Spectral gap of a quantum graph with eleven vertices and 15 wires

The wires are AB, AD, AF, BC, BD, BF, CE, CF, DI, EH, EJ, FG, FH, GH, GK of length 1. The Hamiltonian is −d²/dx², with ψ continuous and outgoing slopes that add up to zero at each vertex, so λ₁ = 0. Bound the gap λ₂. Does an extra wire raise it or lower it?

Bounds are rounded outwards (lower ones down, upper ones up). Percentages and ratios come from the printed bounds.

Cutting DI, EJ or GK disconnects the graph, so rearrangement compares it only with an interval of the same length 15 (Nicaise): λ₂ ≥ π²/225 ≥ 0.0438.

From above, take ψ linear on each wire, with A = 5, B = 4, C = −1, D = 9, E = −6, F = −1, G = −5, H = −5, I = 11, J = −7, K = −7.

wire | ℓ | ∫ψ′² | ∫ψ | ∫ψ²
AB | 1 | 1 | 9/2 | 61/3
AD | 1 | 16 | 7 | 151/3
AF | 1 | 36 | 2 | 7
BC | 1 | 25 | 3/2 | 13/3
BD | 1 | 25 | 13/2 | 133/3
BF | 1 | 25 | 3/2 | 13/3
CE | 1 | 25 | −7/2 | 43/3
CF | 1 | 0 | −1 | 1
DI | 1 | 4 | 10 | 301/3
EH | 1 | 1 | −11/2 | 91/3
EJ | 1 | 1 | −13/2 | 127/3
FG | 1 | 16 | −3 | 31/3
FH | 1 | 16 | −3 | 31/3
GH | 1 | 0 | −5 | 25
GK | 1 | 4 | −6 | 109/3
all | 15 | 195 | −1/2 | 401

With its mean removed, λ₂ ≤ 195/(401 − (−1/2)²/15) = 11700/24059 ≤ 0.4864.

On all such functions, ∫ψ′² − 0.48∫ψ² has the diagonal (2.52, 3.36, 2.52, 2.52, 2.52, 4.2, 2.52, 2.52, 0.84, 0.84, 0.84) and the off-diagonals −1.08 for ℓ = 1. Of its pivots 2.52, 2.90, 2.12, 1.08, 1.89, −2.08, 3.08, 3.51, 0.480, 0.146, 0.0018, one is negative, so these functions' gap exceeds 0.48. The rest of a general ψ vanishes at the vertices, adds its energy without a cross term, and costs at least π². By Cauchy–Schwarz, 1/λ₂ ≤ 1/0.48 + 1/π², so λ₂ ≥ 0.4577. Dividing the wires into equal elements, the same two arguments give:

length | nodes | lower | upper | width/upper | time
1 | 11 | 0.457 | 0.481 | 5.0% | 2 ms
1/2 | 26 | 0.4611 | 0.4667 | 1.2% | 3 ms
1/4 | 56 | 0.4619 | 0.4633 | 0.30% | 5 ms
1/8 | 116 | 0.46209 | 0.46244 | 0.076% | 10 ms

On a wire of length ℓ, a solution of energy k² is fixed by its end values, which allows an exact count. The number of levels below k² is Σ⌊kℓ/π⌋ plus the number of negative Gaussian pivots of the vertex matrix with diagonal Σ cot kℓ and off-diagonals −1/sin kℓ.

Here every kℓ is below π, so only the pivots count.

k | pivots, A to K | count
0.67982 | 3.71, 4.27, 3.12, 1.59, 2.78, −3.07, 4.53, 5.16, 0.706, 0.214, 5.5×10⁻⁵ | 1
0.67983 | 3.71, 4.27, 3.12, 1.59, 2.78, −3.07, 4.53, 5.16, 0.706, 0.214, −0.00013 | 2

The count alone gives 0.462155 ≤ λ₂ ≤ 0.462169, and its lower bound is 11 times the first one.

An extra wire adds both a connection and some length. The same count is repeated for four of the 55 pairs of vertices, starting where the trial ψ differs most.

added | ℓ | trial ψ at its vertices | new λ₂ ≥ | new λ₂ ≤ | change of midpoint
IJ | 1 | 11, −7 | 0.56673 | 0.56674 | +23%
IJ | 3 | 11, −7 | 0.35653 | 0.35654 | −23%
IJ | 8 | 11, −7 | 0.13222 | 0.13223 | −71%
AE | 1 | 5, −6 | 0.57277 | 0.57278 | +24%
AE | 3 | 5, −6 | 0.50626 | 0.50627 | +9.5%
AE | 8 | 5, −6 | 0.18835 | 0.18836 | −59%
CJ | 1 | −1, −7 | 0.48145 | 0.48146 | +4.2%
CJ | 3 | −1, −7 | 0.37470 | 0.37471 | −19%
CJ | 8 | −1, −7 | 0.14183 | 0.14184 | −69%
DI | 1 | 9, 11 | 0.38307 | 0.38308 | −17%
DI | 3 | 9, 11 | 0.25089 | 0.25090 | −46%
DI | 8 | 9, 11 | 0.11166 | 0.11167 | −76%

Among these, the largest rise is 24%, for AE of length 1, and the largest fall is 76%, for DI of length 8.